Seven quantum particles joined as a network of 15 bonds: bounds from springs

Seven distinguishable particles of mass 1, except that number 7 has mass 10, move in the one-dimensional continuum at zero total momentum. They are bonded along 12, 13, 14, 17, 25, 26, 27, 34, 36, 37, 45, 47, 56, 57, 67, and H = Σpᵢ²/2mᵢ + Σ_bonds v(r), with ħ = 1. Bound the ground-state energy E for v = ln r and v = r³.

Bounds are rounded outwards (lower ones down, upper ones up), and the constants in their formulas in the safe direction. Percentages come from the printed numbers.

If the kinetic energy is at least Σap², with each p conjugate to its bond, then E is at least the sum of the lowest levels e(a) of ap² + v. The naive split divides each particle's 1/2m equally among its bonds. Any springs kr²/2 on the bonds give a split that wastes nothing: if their ground state has ⟨r²⟩ = (1/2)D on a bond, then a = kD²/2 and p = Σₗ⟨rₗ·r⟩pₗ/⟨r²⟩ (optimized Hall–Post). In the tables D, a and e are rounded down in turn, and sums count each bond of a row. For k = 1 the normal modes' z = ω² solve (5z − 8)(z − 3)(z − 4)²(z − 6)² = 0, and are 1.60, 3, 4, 4, 6, 6, so Σω = ΣD ≈ 11.90.
bonds | naive a | D | a
12, 36, 45 | 1/8 + 1/8 = 1/4 | 0.92923 | 0.43173
13, 14, 25, 26, 34, 56 | 1/8 + 1/8 = 1/4 | 0.90824 | 0.41244
17, 27, 37, 47, 57, 67 | 1/8 + 1/120 = 2/15 | 0.60979 | 0.18592

For v = ln r, scaling gives e(a) ≥ −0.529838 + (ln a)/2. The best springs obey k ∝ 1/D, solved by iteration (0.06 s) and rounded.
bond | naive e | e at k = 1 | tuned k | D | a | e
12 (×3) | −1.2230 | −0.9499 | 0.62 | 1.1015 | 0.3761 | −1.0188
13 (×6) | −1.2230 | −0.9727 | 0.63 | 1.0803 | 0.3676 | −1.0303
17 (×6) | −1.5373 | −1.3711 | 1 | 0.6822 | 0.2326 | −1.2591
Summing over bonds gives E ≥ −20.2308 (naive), −16.9125 (k = 1) and −16.7928 (tuned k). Parabolas α + 8.61 kr²/2 that touch v lie above it, so envelope theory gives Σα + (1/2)Σω ≤ −21.5437 + 5.1131 × √8.61, and E ≤ −6.5404. A Gaussian with variances sD has ⟨H⟩ ≤ 1.2783/s + 7.5 ln s − 10.297, so E ≤ −16.0672 at s = 0.17. Write it as exp(−ρ²/4s). Any function of this hyperradius ρ sees at most −0.85220∇² + 15 ln ρ − 22.416 in 6 dimensions, the operator that reproduces those terms, so E ≤ −16.2603.
Thus −16.7928 ≤ E ≤ −16.2603. Relative to ⟨T⟩ = 7.5, the three splits fall short by 53%, 8.7% and 7.1%, and the envelope misses by 130%. Tuning the springs closes 18% of the gap left at k = 1.

For v = r³, scaling gives e(a) ≥ 1.02294 a^(3/5). The best springs obey k ∝ √D, solved by iteration (0.06 s) and rounded.
bond | naive e | e at k = 1 | tuned k | D | a | e
12 (×3) | 0.4452 | 0.61798 | 1 | 0.95110 | 0.45229 | 0.63547
13 (×6) | 0.4452 | 0.60126 | 0.99 | 0.92925 | 0.42743 | 0.61428
17 (×6) | 0.3053 | 0.37277 | 0.82 | 0.64180 | 0.16888 | 0.35188
Summing over bonds gives E ≥ 5.8386 (naive), 7.69812 (k = 1) and 7.70337 (tuned k). Parabolas α + 1.79 kr²/2 that touch v lie below it, so envelope theory gives Σα + (1/2)Σω ≥ −1.2884 + 5.7653 × √1.79, and E ≥ 6.4250. A Gaussian with variances sD has ⟨H⟩ ≤ 1.4414/s + 17.941 s^(3/2), so E ≤ 7.7464 at s = 0.31. Functions of its hyperradius see at most −0.96094∇² + 1.0907 ρ³ in 6 dimensions, so E ≤ 7.7304.
Thus 7.70337 ≤ E ≤ 7.7304. Relative to the best upper bound, the three splits fall short by 24%, 0.42% and 0.35%, and the envelope misses by 17%. Tuning the springs closes 16% of the gap left at k = 1.